The mixture A₃B₂C in a three-dimensional trap, with Gaussian forces

Three bosons A of mass 3, two bosons B of mass 2 and one particle C of mass 3 move in ℝ³, each with p²/2m + ½mx² (ħ = ω = 1). A pair at distance r has V = 0.5 exp(−r²/4) for AA, V = −1.5 exp(−r²/4) for AB, V = −2 exp(−r²/4) for AC, V = exp(−r²/4) for BB and V = −exp(−r²/4) for BC. E is the ground-state energy.

Bounds, including those on the pairs' levels, are rounded outwards (lower ones down, upper ones up). The gap and percentages come from the printed numbers.

The total mass is 9 + 4 + 3 = 16. Post's identity makes H − 3/2 a sum of pair terms ½wp² + ½kr² + V, with k = mm′/16 and w = (m + m′)²/(16mm′). Bazley's projection certifies their levels.
pair | number | k | w | √(wk) | first order | level ≥
AA | 3 | 9/16 | 1/4 | 0.3750 | 0.5625 + 0.3968 | 0.9520
AB | 6 | 3/8 | 25/96 | 0.3125 | 0.4688 − 1.1293 | −0.7274
AC | 3 | 9/16 | 1/4 | 0.3750 | 0.5625 − 1.5871 | −1.0988
BB | 1 | 1/4 | 1/4 | 0.2500 | 0.3750 + 0.7155 | 1.0023
BC | 2 | 3/8 | 25/96 | 0.3125 | 0.4688 − 0.7529 | −0.3169
So E ≥ 1.5 + 3 × 0.9520 − 6 × 0.7274 − 3 × 1.0988 + 1.0023 − 2 × 0.3169 = −2.9363.

The internal kinetic energy of A₃ and B₂ can be reshared, since any normalized mix of pᵢ − P/N, pⱼ − P′/N′ and two species' relative momentum is conjugate to r, with P and P′ their total momenta. A share s from N bosons of total mass M gives like pairs w = 4s/M, and n unlike pairs √w = Σ√(s(N − 1)²/Mn) + √((M + M′)²/16MM′n). A gives 0.269 (was 9/16) to AA, 0.422 (was 1/4) to AB and 0.309 (was 3/16) to AC; B gives 0.773 (was 9/16) to AB, 0.019 (was 1/4) to BB and 0.208 (was 3/16) to BC (0.63 s to optimize).
pair | w, rounded down | √(wk) | first order | level ≥
AA | 0.269 × 4/9 ≥ 0.11955 | 0.2593 | 0.3890 + 0.4245 | 0.8070
AB | [√(0.422 × 2/27) + √(0.773 × 1/24) + √(169/3456)]² ≥ 0.33339 | 0.3536 | 0.5304 − 1.0920 | −0.6314
AC | [√(0.309 × 4/27) + √(1/9)]² ≥ 0.29952 | 0.41046 | 0.6157 − 1.5555 | −1.0172
BB | 0.019 × 1 ≥ 0.019000 | 0.06892 | 0.1034 + 0.9049 | 0.8856
BC | [√(0.208 × 1/8) + √(49/384)]² ≥ 0.26880 | 0.31749 | 0.4762 − 0.7498 | −0.3065
Now E ≥ 1.5 + 3 × 0.8070 − 6 × 0.6314 − 3 × 1.0172 + 0.8856 − 2 × 0.3065 = −2.6464.

From above take exp(−½Σar²), with a = 0.52 for AA, 0.58 for AB, 0.86 for AC, 0.15 for BB and 0.52 for BC. A pair has ⟨r²⟩ = (3/2)R and ⟨exp(−r²/4)⟩ = (1 + R/4)^(−3/2), where R is its resistance in a network of conductances a. Modes within A have stiffness 3 × 0.52 + 2 × 0.58 + 1 × 0.86 = 3.58 and within B have stiffness 3 × 0.58 + 2 × 0.15 + 1 × 0.52 = 2.56. Energies are rounded up.
pair | R | (3/4)a(1/m + 1/m′) | (3/4)kR | ⟨V⟩ | all such pairs
AA | 2/3.58 ≈ 0.55866 | 0.26000 | 0.23569 | 0.41097 | 2.71998
AB | (2/3)/3.58 + (1/2)/2.56 + 1/4.2212 ≈ 0.61843 | 0.36250 | 0.17394 | −1.20903 | −4.03554
AC | (2/3)/3.58 + 1/3.3807 ≈ 0.48202 | 0.43000 | 0.20336 | −1.68620 | −3.15852
BB | 2/2.56 ≈ 0.78125 | 0.11250 | 0.14649 | 0.76521 | 1.02420
BC | (1/2)/2.56 + 1/2.5216 ≈ 0.59189 | 0.32500 | 0.16647 | −0.81302 | −0.64310
With the centre of mass, E ≤ −2.5929.

So −2.6464 ≤ E ≤ −2.5929. The gap 0.0535 is 0.34% of the trial state's Σ|⟨V⟩| = 15.9, and resharing closed 84% of Post's. Gaussians of the unrounded widths overshoot the reshared levels by totals of 0.0005 for AA, 0.0038 for AB, 0.0012 for AC, 0.0443 for BB and 0.0011 for BC, leaving 0.0026 for the trial state's extra kinetic energy and rounding. Attraction wins, as E is below the free 9. Without the trap this state has internal energy −6.933 or less, so some of the atoms bind by themselves.

Changing only AB gives:
V for AB | A's share to AB | Post | reshared | upper
1.5 exp(−r²/4) | 0.05 | 10.166 | 10.516 | 10.910
−0.75 exp(−r²/4) | 0.336 | 0.736 | 0.946 | 0.991
−3 exp(−r²/4) | 0.548 | −10.574 | −10.069 | −9.984